The magnetization curve of a spin-(½, ½, 3/2, 5/2) Heisenberg branched chain with four sites and one pendant spin per cell

Each cell n ∈ ℤ has spins aₙ, bₙ, cₙ and dₙ of lengths ½, ½, 3/2 and 5/2 (ħ = 1), and

H = H₀ − h Sᶻ_total, with H₀ = Σₙ [−aₙ·bₙ − aₙ·aₙ₊₁ + bₙ·cₙ − cₙ·dₙ].

Bound M, the ground state's Sᶻ per cell, for h ≥ 0.

Bounds on energies, M and h are rounded outwards (lower ones down, upper ones up). Widths come from the printed bounds.

Let e(h) be the ground-state energy per cell. At h = 1.4, the translates of

K = −0.5 a₁·b₁ − 0.5 a₂·b₂ − a₁·a₂ + b₁·c₁ − c₁·d₁ − 0.75 aᶻ₁ − 0.65 aᶻ₂ − 1.5 bᶻ₁ + 0.1 bᶻ₂ − 1.4 cᶻ₁ − 1.4 dᶻ₁

add up to H. The lowest sectors of K begin at −10.017 for total Sᶻ = 3 (32 states), −10.533 for 4 (17), −10.6224 for 5 (6) and −10.5 for 6 (1). So e(1.4) ≥ −10.623.

Below, L ≤ e comes in the same way from clusters of up to seven spins, with the best added operator that cancels between translates. These are separate certificates, which are not printed, and L(1.4) = −10.5467 improves on the bound from K. A matrix-product state with ⟨H₀⟩ ≤ ε and magnetization m (both rounded safely) gives e ≤ U = ε − hm, rounded up. Reversing all spins shows that M ≥ 0 for h > 0. A ground state at h is a trial state at h′, so (h′ − h)M ≤ U(h) − L(h′), and the best h′ on each side gives the last column. A cluster certificate proves M = 5 for h > 1.468.

h | ε | m | U | L | proved M
0 | −5.2495 | 3 | −5.2495 | −5.262 | within ±3.05
0.2 | −5.2495 | 3 | −5.8495 | −5.8581 | 2.93 to 3.50
0.4 | −4.9402 | 4 | −6.5402 | −6.5485 | 3.41 to 4.01
0.6 | −4.9402 | 4 | −7.3402 | −7.3466 | 3.958 to 4.009
0.8 | −4.9402 | 4 | −8.1402 | −8.1466 | 3.979 to 4.011
1 | −4.9402 | 4 | −8.9402 | −8.9466 | 3.986 to 4.017
1.2 | −4.9402 | 4 | −9.7402 | −9.7466 | 3.989 to 4.033
1.4 | −4.9402 | 4 | −10.5402 | −10.5467 | 3.99 to 4.80
1.6 | −3.5 | 5 | −11.5 | −11.5 | 5

The trial energy −5.2495 − 3h exceeds L(0) by at most 0.0125 and L(0.2) by at most 0.0086, so 3 − 0.0125/h ≤ M ≤ 3 + 0.0086/(0.2 − h) in between. For 0.05 ≤ h ≤ 0.15, this keeps M within 2.75 to 3.18, where 3 is 3/5 of saturation. The trial state at h = 0 has, averaged over n, ⟨aᶻₙ⟩ = −0.469, ⟨bᶻₙ⟩ = −0.398, ⟨cᶻₙ⟩ = 1.411, ⟨dᶻₙ⟩ = 2.456, ⟨aₙ·bₙ⟩ = 0.228, ⟨aₙ·aₙ₊₁⟩ = 0.243, ⟨bₙ·cₙ⟩ = −1.088 and ⟨cₙ·dₙ⟩ = 3.691.

The trial energy −4.9402 − 4h exceeds L(0.4) by at most 0.0083 and L(1.4) by at most 0.0065, so 4 − 0.0083/(h − 0.4) ≤ M ≤ 4 + 0.0065/(1.4 − h) in between. For 0.65 ≤ h ≤ 1.15, this keeps M within 3.966 to 4.026, where 4 is 4/5 of saturation. The trial state at h = 0.4 has, averaged over n, ⟨aᶻₙ⟩ = 0.468, ⟨bᶻₙ⟩ = −0.288, ⟨cᶻₙ⟩ = 1.374, ⟨dᶻₙ⟩ = 2.446, ⟨aₙ·bₙ⟩ = −0.008, ⟨aₙ·aₙ₊₁⟩ = 0.234, ⟨bₙ·cₙ⟩ = −1.040 and ⟨cₙ·dₙ⟩ = 3.675.

At h = 1, the rows 0.4 and 1.4 give (−6.5485 + 8.9402)/0.6 ≤ M ≤ (−8.9402 + 10.5467)/0.4. That interval depends on the cluster (a run of sites in the order a₁, b₁, c₁, d₁, a₂, …) as follows. The row a₁…b₂ beats the −10.623 of K on the same cluster, because K has only simple weights and no other added operator.

best of up to three clusters of each length, by the sum of both L | L(0.4) | L(1.4) | M(1) | width, as a part of saturation | time
a₁…a₂ | −6.5486 | −10.565 | 3.986 to 4.062 | 1.5% | 0.1 s
a₁…b₂ | −6.5486 | −10.5471 | 3.986 to 4.018 | 0.64% | 0.3 s
first table (up to 7 spins) | −6.5485 | −10.5467 | 3.986 to 4.017 | 0.62% | 7 s

The rounded table can't prove an exactly flat plateau, but it limits how wide one can be. A state of magnetization M has ⟨H₀⟩ ≥ L + hM for every row of the first table. To be a ground state it must lie at or below every trial energy, which is possible only between the fields listed here for chosen values of M.

M | ⟨H₀⟩ ≥ | lowest h | highest h
0 | −5.262 | 0 | (−5.2495 + 5.262)/3 ≤ 0.01
1 | −5.262 | 0 | (−5.2495 + 5.262)/(3 − 1) ≤ 0.01
2 | −5.262 | 0 | (−5.2495 + 5.262)/(3 − 2) ≤ 0.02
3 | −5.2581 | 0 | (−4.9402 + 5.2581)/(4 − 3) ≤ 0.32
4 | −4.9466 | (−4.9466 + 5.2495)/(4 − 3) ≥ 0.30 | (−3.5 + 4.9466)/(5 − 4) ≤ 1.45